Two electrons in a prolate quantum dot

Two electrons in a trap with frequencies 2.5, 2.5 and 1 have the relative Hamiltonian H = p² + ¼[6.25(x² + y²) + z²] + λ/r on ℝ³, in oscillator units, with λ = 9. E₁ ≤ E₂ ≤ … are its singlet levels that are odd in z, with angular momentum 1 about that axis.

Bounds, including ρ, are rounded outwards (lower ones down, upper ones up). Gaps come from the printed numbers.

At λ = 0, the levels (i + ½) + 2.5(j + 1), with i odd and j = 1, 3, …, begin with 6.5 at (1, 1), 8.5 at (3, 1), 10.5 at (5, 1), 11.5 at (1, 3), 12.5 at (7, 1), 13.5 at (3, 3) and 14.5 at (9, 1). The tangent 9/r ≥ 13.5/2.85 − 4.5r²/2.85³ takes 0.7776 off each squared trap frequency, leaving modes 0.4716 and 2.3393. So E₁ ≥ 10.122 from 4.7368 + 1.5 × 0.4716 + 2 × 2.3393 and E₂ ≥ 11.066 from 4.7368 + 3.5 × 0.4716 + 2 × 2.3393.

Trial functions are rᵏ Y(l, m = 1) exp(−0.4r²), with θ the angle from the z axis and |l| ≤ k ≤ D. H sends rᵏ to [l(l + 1) − k(k + 1)]rᵏ⁻² + λrᵏ⁻¹ + (1.6k + 2.4)rᵏ + (0.9225 − 1.3125 cos²θ)rᵏ⁺², and between l = 2, 4 and 6, cos²θ has diagonal 3/7, 37/77, 27/55 and couplings √(8/147) and √(280/4719).

Levels rise with λ, and if Eₙ₊₁ ≥ ρ, a state with mean η < ρ and variance σ² proves Eₙ ≥ η − σ²/(ρ − η). So start from E₇ ≥ 14.5, and raise λ while the Ritz value of E₆ (D = 28) stays under that.
λ | Ritz values just below η | η − σ²/(ρ − η) | from here on
2.5 | 9.56, 11.43, 12.63, 13.35 | 14.4549 − (4.7×10⁻⁷)/(14.5 − 14.4549) | E₆ ≥ 14.454
5.5 | 9.14, 10.78, 12.52, 13.89 | 14.3504 − (9.0×10⁻⁶)/(14.454 − 14.3504) | E₅ ≥ 14.35
6.5 | 9.56, 11.17, 12.87 | 14.2820 − (4.5×10⁻⁷)/(14.35 − 14.2820) | E₄ ≥ 14.281

At λ = 9, take ρ = 14.281. On the lowest three Ritz vectors, each negative eigenvalue μ of H − ρ against (H − ρ)² gives one of Lehmann's lower bounds ρ + 1/μ, from E₃ down. E₁'s gap is relative to its Coulomb shift 4.05.
D | functions | E₃ | E₂ | E₁ | σ² for E₁ | gap | time
4 | 4 | [10.97, 16.93] | [−20.07, 14.16] | ≤ 11.011 | 1.5 | – | 6 ms
6 | 9 | [11.51, 15.67] | [10.23, 12.89] | ≤ 10.679 | 0.66 | – | 10 ms
8 | 16 | [12.09, 14.69] | [10.52, 12.38] | ≤ 10.578 | 0.22 | – | 10 ms
12 | 36 | [12.29, 13.87] | [11.37, 12.14] | [10.5403, 10.5485] | 0.010 | 0.20% | 20 ms
16 | 64 | [13.58, 13.76] | [12.1154, 12.1189] | [10.547631, 10.547688] | 0.00020 | 0.0014% | 40 ms
24 | 144 | [13.75092, 13.75105] | [12.11850624, 12.11850706] | [10.547677870, 10.547677877] | 2.3×10⁻⁸ | 1.7×10⁻⁷% | 0.11 s
For E₁ alone, ρ = 11.066 would have served too. E₁'s trial state has weights 0.5202, 0.3574, 0.1008, 0.0186, 0.0027, 0.0003 in l = 2, 4, 6, 8, 10, 12, and under 0.0001 in each other l.